Free energy of a spin-1 Heisenberg cluster of seven sites

Quantum spins a, b, c, d, e, f, g of size 1 have H = ΣJ S·S′ = a·b + a·c + a·f + b·c + b·d + b·e + b·f + c·g + d·e + e·f. With ħ and Boltzmann's constant 1, bound F = −T ln Z at T = 3.

Bounds are rounded outwards (lower ones down, upper ones up), and the gaps between them come from the printed numbers.

There are 3⁷ = 2187 states. With X = S(S + 1) = 2, the means mₙ of Hⁿ over them are m₁ = 0, m₂ = ΣJ²XX′/3 = (10×2²)/3 = 40/3 and, with four triangles, abc, abf, bde and bef, m₃ = (2/3)ΣΠ(JX) − ΣJ³XX′/6 = (2/3)(4×8) − 40/6 = 44/3. Exact integer traces give the next ones as 4384/9, 38660/27, 81128/3, 10411156/81.

Adding angular momenta, (a·b + a·f + b·f) ≥ −3, c·(a + b + g) ≥ −4, (b·d + b·e + d·e) ≥ −3 and e·f ≥ −2, so H ≥ −12. Parallel spins give the ceiling 10.

Z/2187 is the mean over the spectrum of φ(x) = exp(−(1/3)x), whose derivatives alternate in sign. A Gauss, Radau or Lobatto rule replaces the spectrum by a few weighted nodes with the same first K moments. It fixes none, one or both of those two ends as nodes, and the others are the roots of an orthogonal polynomial. By Hermite's remainder it overestimates Z if it has a node at −12, and otherwise underestimates it.
K = 2: Radau gives (5/59) φ(−12) + (54/59) φ(10/9) ≈ 4.627 + 0.632, so F ≥ −28.051.
   Radau gives (15/17) φ(−4/3) + (2/17) φ(10) ≈ 1.376 + 0.004, so F ≤ −24.037.
K = 3: Lobatto gives 0.03702 φ(−12) + 0.8843 φ(−31/80) + 0.07869 φ(10) ≈ 2.021 + 1.006 + 0.003, so F ≥ −26.397.
   Gauss, from the roots of 30x² − 33x − 400, gives 0.5745 φ(−3.143) + 0.4255 φ(4.243) ≈ 1.638 + 0.103, so F ≤ −24.734.
K = 4: Radau, from the roots of 3237x² − 9498x − 36563, gives 0.01214 φ(−12) + 0.6717 φ(−2.200) + 0.3162 φ(5.134) ≈ 0.663 + 1.398 + 0.057, so F ≥ −25.323.
   Radau, from the roots of 3405x² + 6150x − 32206, gives 0.40197 φ(−4.108) + 0.56235 φ(2.302) + 0.035679 φ(10) ≈ 1.581 + 0.261 + 0.001, so F ≤ −24.905.
K = 5: Lobatto, from the roots of 576471x² + 122146x − 5808653, gives 0.005217 φ(−12) + 0.50143 φ(−3.2820) + 0.4654 φ(3.070) + 0.02794 φ(10) ≈ 0.2848 + 1.4974 + 0.1673 + 0.0010, so F ≥ −25.076.
   Gauss, from the roots of x³ − 2.389066x² − 33.90536x + 17.18754, gives 0.253623 φ(−5.03034) + 0.605285 φ(0.493320) + 0.141092 φ(6.92609) ≈ 1.356 + 0.514 + 0.014, so F ≤ −24.971.
K = 6: Radau, from the roots of x³ − 4.57997x² − 27.4768x + 41.9345, gives 0.002215 φ(−12) + 0.3473 φ(−4.238) + 0.5469 φ(1.320) + 0.1036 φ(7.498) ≈ 0.121 + 1.426 + 0.352 + 0.009, so F ≥ −25.010.
   Radau, from the roots of x³ + 1.93436x² − 26.0965x − 23.7053, gives 0.15992 φ(−5.7538) + 0.5603 φ(−0.8772) + 0.2613 φ(4.697) + 0.01843 φ(10) ≈ 1.0886 + 0.7506 + 0.0546 + 0.0007, so F ≤ −24.987.

Twenty traces took 5 s. Gaps are relative to −T ln 2187 − F, which is 1.92 at the last row's midpoint, and K = 11 is skipped.
K | F ≥ | F ≤ | gap
6 | −25.010 | −24.987 | 1.2%
7 | −24.9956 | −24.9915 | 0.21%
8 | −24.99312 | −24.99241 | 0.037%
9 | −24.99267 | −24.99255 | 0.0063%
10 | −24.992602 | −24.992585 | 0.00089%
12 | −24.99258980 | −24.99258954 | 1.4×10⁻⁵%
For the lower bound at K = 6, the bond-by-bond floor −20 gives −25.053, and the floor −8.87 from a certified diagonalization gives −25.000.

The susceptibility has χT = tr M²e^(−H/T)/Z, with M = ΣSᶻ. The same rules bound that trace, on the spectrum weighted by M², and it is divided by the opposite bound on Z. The mean of M² over all states is ΣX/3 = 14/3, that of M²H is (2/9)ΣJXX′ = 80/9, and higher powers of H give 2296/27, 12104/27, 338984/81, 7505720/243. With K = 12:
T | F ≥ | F ≤ | χT ≥ | χT ≤
12 | −92.822 | −92.821 | 4.002 | 4.003
6 | −47.180 | −47.179 | 3.473 | 3.474
3 | −24.993 | −24.992 | 2.714 | 2.715
3/2 | −14.834 | −14.833 | 1.841 | 1.843
3/4 | −10.89 | −10.78 | 0.92 | 1.34